Bounds from concavity in the Hubbard model on a chain with 7-rings and five sites per cell at n = 1

Spin-½ electrons move on an infinite one-dimensional lattice with sites A, B, C, D and E in each cell. Each cell's bonds, with the far end's cell offset in brackets, are of four types:
  α: A–D, E–A(1)
  β: B–C
  γ: B–D, B–E
  δ: C–C(1)
Coordination numbers are 2 for A, D and E, and 3 for B and C.

  H = −Σ_bonds t T_ij + Σ_sites U d_i,

with T_ij = Σ_σ (c†_iσ c_jσ + h.c.), n_i = n_i↑ + n_i↓ and d_i = n_i↑ n_i↓. Here t = 1 and U = 8. There is n = 1 electron per site, and e is the ground-state energy per site. What do energy bounds at other values of U prove about w = ⟨∂H/∂U⟩ per site, in any ground state at U = 8?

Bounds on e and w are rounded outwards (lower ones down, upper ones up). Gaps come from the printed numbers.

Here w = 0.2⟨d_i on A⟩ + 0.2⟨d_i on B⟩ + 0.2⟨d_i on C⟩ + 0.4⟨d_i on D and E⟩, averaged over equivalent terms. The ground state at U = 8 is a trial state at any other U, so e(U) ≤ e(8) + (U − 8)w. A lower bound at a larger U therefore limits w from below, and one at a smaller U from above.

Lower bounds come from Anderson's argument. In a symmetry-averaged state equivalent terms have equal means, so one cell of H − μ Σ n_i has the same mean as any cluster operator h with the same total coefficient for each type of term. That mean is at least the lowest level of h over all particle numbers, or the sum of these if several clusters share h. The equivalent sites are D ~ E. The coefficients are optimized on the sites A0 B0 C0 D0 (I) and C0 B1 C1 C2 (II), and then on C0 E0 A1 B1 C1 D1 E1 C2, there with T_ij and S_i·S_j allowed on further pairs (S_i the spin at i), in 25 s a point. Sites are named by position, so B1 is site B of cell 1. Upper bounds are from matrix-product states of bond dimension up to 56. The gap between the two is given relative to the energy that the upper bound gains over uncorrelated sites, filled at random so as to minimize just the on-site terms. These have energy 0.

At U = 8, with sites numbered from 1 as listed, the coefficients on four sites, at μ = 4, round to
  h on I = −2 T_14 − 0.46 T_23 − 2 T_24 + 8 d_1 + 7.28 d_2 − 0.26 d_3 + 16 d_4 − 4 n_1 − 3.64 n_2 + 0.13 n_3 − 8 n_4.
  h on II = −0.54 T_23 − (T_13 + T_34)/2 + 0.72 d_2 + 0.7(d_1 + d_4)/2 + 7.56 d_3 − 0.36 n_2 − 0.35(n_1 + n_4)/2 − 3.78 n_3.
With 0, 1, 2, … electrons the lowest levels are about 0.00, −9.43, −14.64, −17.564, −17.560, −17.564, −14.64, −9.43, 0.00 on I; 0.00, −3.99, −4.73, −4.94, −5.075, −4.94, −4.73, −3.99, 0.00 on II. The proved minima give e ≥ [−17.5636 − 5.0755 + 4 × 5]/5 ≥ −0.528.

At U = 16, the coefficients on four sites, at μ = 8, round to
  h on I = −2 T_14 − 0.48 T_23 − 2 T_24 + 16 d_1 + 14.88 d_2 − 0.13 d_3 + 32 d_4 − 8 n_1 − 7.44 n_2 + 0.07 n_3 − 16 n_4.
  h on II = −0.52 T_23 − (T_13 + T_34)/2 + 1.12 d_2 + 1.24(d_1 + d_4)/2 + 14.89 d_3 − 0.56 n_2 − 0.62(n_1 + n_4)/2 − 7.45 n_3.
The levels are about 0.00, −16.88, −25.52, −32.461, −32.457, −32.451, −25.51, −16.87, 0.01 on I; 0.00, −7.56, −8.29, −8.65, −8.917, −8.65, −8.29, −7.56, −0.01 on II. The proved minima give e ≥ [−32.4613 − 8.9170 + 8 × 5]/5 ≥ −0.276. A separate certificate, not shown, has less rounded coefficients, and its own minima over all particle numbers give −0.275.

The table's other lower bounds, including all those on 8 sites, come from separate certificates that are not shown. Unless stated otherwise, what follows uses the better lower bound in each row.
U | lower bound, 4 sites | lower bound, 8 sites | upper bound | gap
0 | −1.617 | −1.442 | – | –
2 | −1.181 | −1.009 | – | –
4 | −0.874 | −0.706 | −0.627 | 13%
6 | −0.667 | −0.515 | – | –
8 | −0.528 | −0.397 | −0.358 | 11%
12 | −0.364 | −0.268 | – | –
16 | −0.275 | −0.202 | −0.186 | 8.6%
24 | −0.184 | −0.134 | – | –
32 | −0.138 | −0.101 | – | –

The chords from U = 8 are:
  to 0: w ≤ (−0.358 + 1.442)/8 ≤ 0.136
  to 2: w ≤ (−0.358 + 1.009)/6 ≤ 0.109
  to 4: w ≤ (−0.358 + 0.706)/4 ≤ 0.087
  to 6: w ≤ (−0.358 + 0.515)/2 ≤ 0.079
  to 12: w ≥ (−0.268 + 0.358)/4 ≥ 0.022
  to 16: w ≥ (−0.202 + 0.358)/8 ≥ 0.019
  to 24: w ≥ (−0.134 + 0.358)/16 ≥ 0.014
  to 32: w ≥ (−0.101 + 0.358)/24 ≥ 0.010
So 0.022 ≤ w ≤ 0.079, from U = 12 and 6. The trial state has 0.040 (uncertified). With four sites the range is 0.010 to 0.129.

At U = 4 the best chords go to 8 and 2: w ≥ (−0.397 + 0.627)/4 ≥ 0.057 and w ≤ (−0.627 + 1.009)/2 ≤ 0.191, against 0.108 in the trial state.
At U = 16 the best chords go to 24 and 12: w ≥ (−0.134 + 0.186)/8 ≥ 0.006 and w ≤ (−0.186 + 0.268)/4 ≤ 0.021, against 0.011 in the trial state.
Thus w falls by at least 0.036 from U = 4 to 16. Concavity also fills in the table: e(10) is at least the average of −0.397 and −0.268, so at least −0.333, and at most −0.358 + 2 × (0.079) ≤ −0.200.